A local energy with a node for a Hulthén potential with exponential terms

(a) A particle in three dimensions has H = −∇² + V with V = −6/(e^r − 1) − 2e^(−r) + 6e^(−2r) (ħ²/2m = 1). E₀ < E₁ < … are its levels among s states. Bound the excited level E₁.
(b) As in (a), with V = −6/(e^r − 1) − 2e^(−r) + 10e^(−2r).
(c) As in (a), with V = −6/(e^r − 1) − 2e^(−r) + 16e^(−2r).

Bounds are rounded outwards (lower ones down, upper ones up). Gaps and percentages come from the rounded numbers as printed.

(a) On u = rψ, with u(0) = 0, H acts as −u″ + Vu. Put z = 1 − e^(−r) ∈ (0, 1), so that z′ = 1 − z and V = −6/z + 10 − 10z + 6z².

Let ξ = P exp(−∫W dr) have one node. States that vanish at ξ's node form a subspace of codimension one, on which Barta's argument works on each side, so E₁ ≥ inf U with U = Hξ/ξ = V + W′ − W² + (2WP′ − P″)/P. W is chosen to cancel the pole, and primes mean d/dr.

Take P = z − 1/2 and W = 3/2 − 1/z. Then
  2WP′ − P″ = −2/z + 6 − 4z = (4/z − 4)(z − 1/2)
  V + W′ − W² = −4/z + 31/4 − 10z + 6z²
  U = 15/4 − 10z + 6z²
  U + 5/12 = 25/6 − 10z + 6z² = 6(z − 5/6)² ≥ 0
so E₁ ≥ −5/12 > −0.417.

Upper bound. The eigenvalues of H on any two-dimensional subspace, its Ritz values, lie above E₀ and E₁ in turn. Take φ = z e^(−r/2) and the orthogonal χ = (z − 3/4)φ. Matrix elements are taken as (g, Hh) = ∫(g′h′ + Vgh). Averaging over the normalized φ², ⟨zⁿ⁺¹⟩/⟨zⁿ⟩ = (n + 3)/(n + 4), so ⟨1/z²⟩ = 3, ⟨1/z⟩ = 3/2, ⟨z⟩ = 3/4, ⟨z²⟩ = 3/5, ⟨z³⟩ = 1/2 and ⟨z⁴⟩ = 3/7. Then
  (φ, Hφ) = ⟨1/z² − 9/z + 49/4 − 10z + 6z²⟩ = 3 − 27/2 + 49/4 − 15/2 + 18/5 = −43/20
  (φ, Hχ) = ⟨−3/(4z²) + 35/(4z) − 331/16 + 85z/4 − 29z²/2 + 6z³⟩ = −9/4 + 105/8 − 331/16 + 255/16 − 87/10 + 3 = 17/40
  (χ, Hχ) = ⟨9/(16z²) − 129/(16z) + 1801/64 − 169z/4 + 277z²/8 − 19z³ + 6z⁴⟩ = 27/16 − 387/32 + 1801/64 − 507/16 + 831/40 − 19/2 + 18/7 = −239/2240
  ‖χ‖² = ⟨9/16 − 3z/2 + z²⟩ = 9/16 − 9/8 + 3/5 = 3/80
The Ritz values solve (E + 43/20)(E + 239/84) = 289/60, so E₀ ≤ −1049/420 − √((73/210)² + 289/60) < −4.719 and E₁ ≤ −1049/420 + √((73/210)² + 289/60) < −0.275.

So −0.417 ≤ E₁ ≤ −0.275, a gap of 3.0% of the spacing E₁ − E₀ (4.78). Numerically (uncertified) E₁ ≈ −0.2820. On the same scale the lower bound misses it by 2.8%, and the upper by 0.15%.

(b) Put z = 1 − e^(−r) ∈ (0, 1), so that z′ = 1 − z and V = −6/z + 14 − 18z + 10z².

Take P = z − 1/2 and W = 3/2 − 1/z. Then
  2WP′ − P″ = −2/z + 6 − 4z = (4/z − 4)(z − 1/2)
  V + W′ − W² = −4/z + 47/4 − 18z + 10z²
  U = 31/4 − 18z + 10z²
  U + 7/20 = 81/10 − 18z + 10z² = 10(z − 9/10)² ≥ 0
so E₁ ≥ −7/20 = −0.35.

Upper bound. Take φ = z e^(−r/3) and the orthogonal χ = (z − 9/11)φ. Averaging over the normalized φ², ⟨zⁿ⁺¹⟩/⟨zⁿ⟩ = 3(n + 3)/(3n + 11), so ⟨1/z²⟩ = 20/9, ⟨1/z⟩ = 4/3, ⟨z⟩ = 9/11, ⟨z²⟩ = 54/77, ⟨z³⟩ = 810/1309 and ⟨z⁴⟩ = 729/1309. Then
  (φ, Hφ) = ⟨1/z² − 26/(3z) + 142/9 − 18z + 10z²⟩ = 20/9 − 104/9 + 142/9 − 162/11 + 540/77 = −80/63
  (φ, Hχ) = ⟨−9/(11z²) + 100/(11z) − 263/11 + 3152z/99 − 288z²/11 + 10z³⟩ = −20/11 + 400/33 − 263/11 + 3152/121 − 15552/847 + 8100/1309 = 1061/3927
  (χ, Hχ) = ⟨81/(121z²) − 1098/(121z) + 3940/121 − 20104z/363 + 60541z²/1089 − 378z³/11 + 10z⁴⟩ = 180/121 − 1464/121 + 3940/121 − 60312/1331 + 363246/9317 − 43740/2057 + 7290/1309 = −92/1309
  ‖χ‖² = ⟨81/121 − 18z/11 + z²⟩ = 81/121 − 162/121 + 54/77 = 27/847
The Ritz values solve (E + 80/63)(E + 1012/459) = 1125721/491589, so E₀ ≤ −5582/3213 − √((1502/3213)² + 1125721/491589) < −3.321 and E₁ ≤ −5582/3213 + √((1502/3213)² + 1125721/491589) < −0.153.

So −0.350 ≤ E₁ ≤ −0.153, a gap of 5.7% of the spacing E₁ − E₀ (3.43). Numerically (uncertified) E₁ ≈ −0.1583. On the same scale the lower bound misses it by 5.6%, and the upper by 0.15%.

(c) Put z = 1 − e^(−r) ∈ (0, 1), so that z′ = 1 − z and V = −6/z + 20 − 30z + 16z².

Take P = z − 11/20 and W = 5/4 − 77/(80z). Then
  2WP′ − P″ = −77/(40z) + 217/40 − 7z/2 = (7/(2z) − 7/2)(z − 11/20)
  V + W′ − W² = 231/(6400z²) − 729/(160z) + 295/16 − 30z + 16z²
  U = 231/(6400z²) − 169/(160z) + 239/16 − 30z + 16z²
  z²(U + 29/125) = 231/6400 − 169z/160 + 30339z²/2000 − 30z³ + 16z⁴ = (z − 9/10)²[16(z − 3/80)² + 13/1200] + (97/6000)(z − 3/4)² ≥ 0
so E₁ ≥ −29/125 = −0.232.

Upper bound. Take φ = z e^(−r/6) and the orthogonal χ = (z − 9/10)φ. Averaging over the normalized φ², ⟨zⁿ⁺¹⟩/⟨zⁿ⟩ = 3(n + 3)/(3n + 10), so ⟨1/z²⟩ = 14/9, ⟨1/z⟩ = 7/6, ⟨z⟩ = 9/10, ⟨z²⟩ = 54/65, ⟨z³⟩ = 81/104 and ⟨z⁴⟩ = 729/988. Then
  (φ, Hφ) = ⟨1/z² − 25/(3z) + 769/36 − 30z + 16z²⟩ = 14/9 − 175/18 + 769/36 − 27 + 864/65 = −1201/2340
  (φ, Hχ) = ⟨−9/(10z²) + 19/(2z) − 1189/40 + 1783z/36 − 222z²/5 + 16z³⟩ = −7/5 + 133/12 − 1189/40 + 1783/40 − 11988/325 + 162/13 = 106/975
  (χ, Hχ) = ⟨81/(100z²) − 207/(20z) + 16081/400 − 4771z/60 + 82489z²/900 − 294z³/5 + 16z⁴⟩ = 63/50 − 483/40 + 16081/400 − 14313/200 + 247467/3250 − 11907/260 + 2916/247 = −12001/494000
  ‖χ‖² = ⟨81/100 − 9z/5 + z²⟩ = 81/100 − 81/50 + 54/65 = 27/1300
The Ritz values solve (E + 1201/2340)(E + 12001/10260) = 44944/78975, so E₀ ≤ −22447/26676 − √((21889/66690)² + 44944/78975) < −1.664 and E₁ ≤ −22447/26676 + √((21889/66690)² + 44944/78975) < −0.018.

So −0.232 ≤ E₁ ≤ −0.018, a gap of 12% of the spacing E₁ − E₀ (1.72). Numerically (uncertified) E₁ ≈ −0.0309. On the same scale the lower bound misses it by 12%, and the upper by 0.75%.